Sharing the kinetic energy among the terms of a Coulomb, logarithmic and linear potential for bottomonium

In the continuum in three dimensions, H = −0.2∇² + V(r), in GeV and GeV⁻¹, for two quarks of mass 5, with V(r) = −0.25/r + 0.2 ln r + 0.1r. Bound the lowest level E for ℓ = 0, ℓ = 1 and ℓ = 3 by splitting H into three one-term problems. Errors, in brackets, are relative to the kinetic energy.

Bounds are rounded outwards (lower ones down, upper ones up), and the scaled levels ε are rounded down. Errors come from the printed numbers.

Give each term a share x of T = −0.2∇². The lowest level of a sum is at least the sum of the lowest levels, which by scaling are 0.3125ε/x for −0.25/r, 0.2[ε − ½ ln(1/x)] for 0.2 ln r and 0.2·0.5^(2/3) x^(1/3) ε for 0.1r. Each ε is the level for coefficients of unit size. It depends on λ, where the centrifugal term is (λ² − ¼)/r². For −1/r, ε = −1/(1 + 2λ)². Validated node counts bound ε from below in the other cases. The best shares make ⟨T⟩ equal in the pieces' own ground states. Next, λ²/r² can have its own shares y, so that a piece's kinetic part is proportional to x(−d²/dr² − 1/(4r²)) + yλ²/r², and its own λ is λ√(y/x). The best y make the pieces agree on ⟨1/r²⟩ too. Moments are uncertified, as is a piece's slack, which is its energy in the true state minus its lowest level. Errors are measured from the middle of the true level's interval.

For ℓ = 0, λ = 0.5, and the true level has 0.1119048 < E < 0.1119049, ⟨T⟩ ≈ 0.310 and ⟨1/r²⟩ ≈ 2.74. With ε = −0.25, 1.04433 and 2.3381, equal shares give −0.2344 + 0.0990 + 0.2043, or E ≥ 0.068 (14%), and ⟨T⟩ ≈ 0.703, 0.300 and 0.204. Shares 0.502, 0.321 and 0.177 give −0.15563 + 0.09523 + 0.16540, or E ≥ 0.1050 (2.2%), with ⟨T⟩ ≈ 0.310, 0.312 and 0.311, and ⟨1/r²⟩ ≈ 3.10, 2.53 and 2.25. With both kinds of share:
term | x | y | own λ | ε | level | ⟨1/r²⟩ | share of slack
−0.25/r | 0.4 | 0.62 | 0.62249 | −0.198414 | −0.15501 | 2.77 | 51%
0.2 ln r | 0.37 | 0.265 | 0.42315 | 0.979854 | 0.09655 | 2.77 | 6%
0.1r | 0.23 | 0.115 | 0.35355 | 2.17046 | 0.16755 | 2.77 | 43%
This sums to E ≥ 0.1090 (0.94%), so y removes 58% of the error. The radial function exp(−½r/b) has ⟨H⟩ ≈ 0.05/b² − 0.125/b + 0.184557 + 0.2 ln b + 0.3b. At b = 0.397 that is 0.31724 − 0.31486 − 0.00021 + 0.11910, so E ≤ 0.1213 (3.0%). The radial function exp(−½(r/b)^1.3) has ⟨H⟩ ≈ 0.1177983/b² − 0.1894158/b + 0.0929546 + 0.2 ln b + 0.183394b. At b = 0.616 that is 0.3104399 − 0.3074932 − 0.0039471 + 0.1129707, so E ≤ 0.111971 (0.021%).

For ℓ = 1, λ = 1.5, and the true level has 0.4610183 < E < 0.4610184, ⟨T⟩ ≈ 0.274 and ⟨1/r²⟩ ≈ 0.411. With ε = −0.0625, 1.64114 and 3.36125, equal shares give −0.05859 + 0.21837 + 0.29363, or E ≥ 0.4534 (2.8%), and ⟨T⟩ ≈ 0.176, 0.300 and 0.294. Shares 0.267, 0.364 and 0.369 give −0.07315 + 0.22717 + 0.30375, or E ≥ 0.4577 (1.2%), with ⟨T⟩ ≈ 0.274, 0.275 and 0.274, and ⟨1/r²⟩ ≈ 0.457, 0.413 and 0.385. With both kinds of share:
term | x | y | own λ | ε | level | ⟨1/r²⟩
−0.25/r | 0.15 | 0.318 | 2.1840 | −0.0347028 | −0.072298 | 0.411
0.2 ln r | 0.37 | 0.363 | 1.4857 | 1.63469 | 0.227513 | 0.412
0.1r | 0.48 | 0.319 | 1.2228 | 3.09477 | 0.305294 | 0.412
This sums to E ≥ 0.46050 (0.19%), so y removes 84% of the error. The radial function r exp(−½(r/b)^1.4) has ⟨H⟩ ≈ 0.19606056/b² − 0.12227614/b + 0.16092597 + 0.2 ln b + 0.24141055b. At b = 0.845 that is 0.2745850 − 0.1447055 + 0.1272422 + 0.2039919, so E ≤ 0.461114 (0.035%).

For ℓ = 3, λ = 3.5, and the true level has 0.8281997 < E < 0.8281998, ⟨T⟩ ≈ 0.313 and ⟨1/r²⟩ ≈ 0.105. With ε = −0.015625, 2.28414 and 5.05092, equal shares give −0.0146 + 0.3470 + 0.4412, or E ≥ 0.773 (18%), and ⟨T⟩ ≈ 0.0439, 0.300 and 0.441. Shares 0.125, 0.319 and 0.556 give −0.039063 + 0.342572 + 0.523286, or E ≥ 0.8267 (0.48%), with ⟨T⟩ ≈ 0.313, 0.313 and 0.314, and ⟨1/r²⟩ ≈ 0.112, 0.106 and 0.102. With both kinds of share:
term | x | y | own λ | ε | level | ⟨1/r²⟩
−0.25/r | 0.057 | 0.138 | 5.4459 | −0.00707138 | −0.0387685 | 0.105
0.2 ln r | 0.28 | 0.328 | 3.7881 | 2.35028 | 0.3427594 | 0.105
0.1r | 0.663 | 0.534 | 3.1411 | 4.77062 | 0.5241103 | 0.104
This sums to E ≥ 0.828101 (0.032%), so y removes 93% of the error. The radial function r³ exp(−½(r/b)^1.6) has ⟨H⟩ ≈ 0.4599148/b² − 0.0935756/b + 0.2044633 + 0.2 ln b + 0.28830788b. At b = 1.21 that is 0.3141280 − 0.0773352 + 0.2425874 + 0.3488525, so E ≤ 0.828233 (0.011%).